Proving the ground-state spin of a Möbius ladder with 4 rungs as the repulsion varies

The eight sites have one orbital each, and the 12 bonds are 1–2–…–8, 1–5, 1–8, 2–6, 3–7 and 4–8. The Hamiltonian is H = −Σ tᵢⱼhᵢⱼ + U Σ nᵢ↑nᵢ↓, where hᵢⱼ = Σσ (c†ᵢσ cⱼσ + h.c.) hops along a bond. The hopping tᵢⱼ is 0.3 on 1–5, 2–6, 3–7 and 4–8, and 1 on the other bonds.

E(S) is the finite model's lowest energy with six electrons and total spin S. Which spin is lowest at each point of 12 ≤ U ≤ 24?

Lower bounds are rounded down, intervals where the spin is proved are rounded inwards, and those that contain a crossing outwards. Percentages come from the printed intervals.

The one-electron levels are −2.300, −1.114 (twice), −0.300 (twice), 1.700 and 1.714 (twice), so six free electrons close a shell below a gap of 0.814. Values on a grid prove nothing in between, but each E is a minimum of functions linear in U, and so is concave. It therefore lies above the chord through any two lower bounds, between their points, and below the straight line ⟨H(U)⟩ of any one trial state, whose slope is that state's number of doubly occupied sites. The lower bounds below come from verified Cholesky factorizations (the numbers of multiplets are 1176 for S = 0 and 420 for S = 2; 4.0 s in all), and the lines from the lowest state at each point, rounded upwards.

U | E(0) ≥ | line above E(0) | E(2) ≥ | line above E(2) | other spins ≥
12 | −4.7147 | −5.7246 + 0.0842U | −4.6141 | −5.2957 + 0.0569U | −4.5386
16 | −4.4548 | −5.2543 + 0.05U | −4.4400 | −4.9725 + 0.0333U | −4.3434
18 | −4.3654 | −5.0837 + 0.04U | −4.3805 | −4.8589 + 0.0266U | −4.2772
24 | −4.1862 | −4.7142 + 0.0221U | −4.2597 | −4.6246 + 0.0153U | −4.1443

The lines above E(2) from U = 18 and 24 meet at U ≈ 20.7345, at a height of −4.3074. The nearest rival chord, under E(0), is at −4.2837 there and clears both ends too, so S = 2 on that whole interval. Between U = 16 and 18, the chord under E(2) minus the line −5.2543 + 0.05U above E(0) goes from 0.0143 to −0.0262, which gives S = 0 from 16 up to 16.70. Between U = 18 and 16, the chord under E(0) minus the line −4.8589 + 0.0266U above E(2) goes from 0.0147 to −0.0215, which gives S = 2 from 18 down to 17.19. The points were chosen one at a time, each near the middle of a long stretch that was still open. Using every interval's chords and the lines from its two ends, they decide this much:

point added | proved | share of the range left open
12 and 24 | S = 0 on (12, 13.83); S = 2 on (21.53, 24) | 64%
16 | S = 0 on (12, 16.52); S = 2 on (20.11, 24) | 30%
18 | S = 0 on (12, 16.7); S = 2 on (17.19, 24) | 4.1%

The singlet and the quintet cross somewhere in 16.70 ≤ U ≤ 17.19. At U = 16 their lines' slopes are 0.05 and 0.0333, so raising U favours the quintet.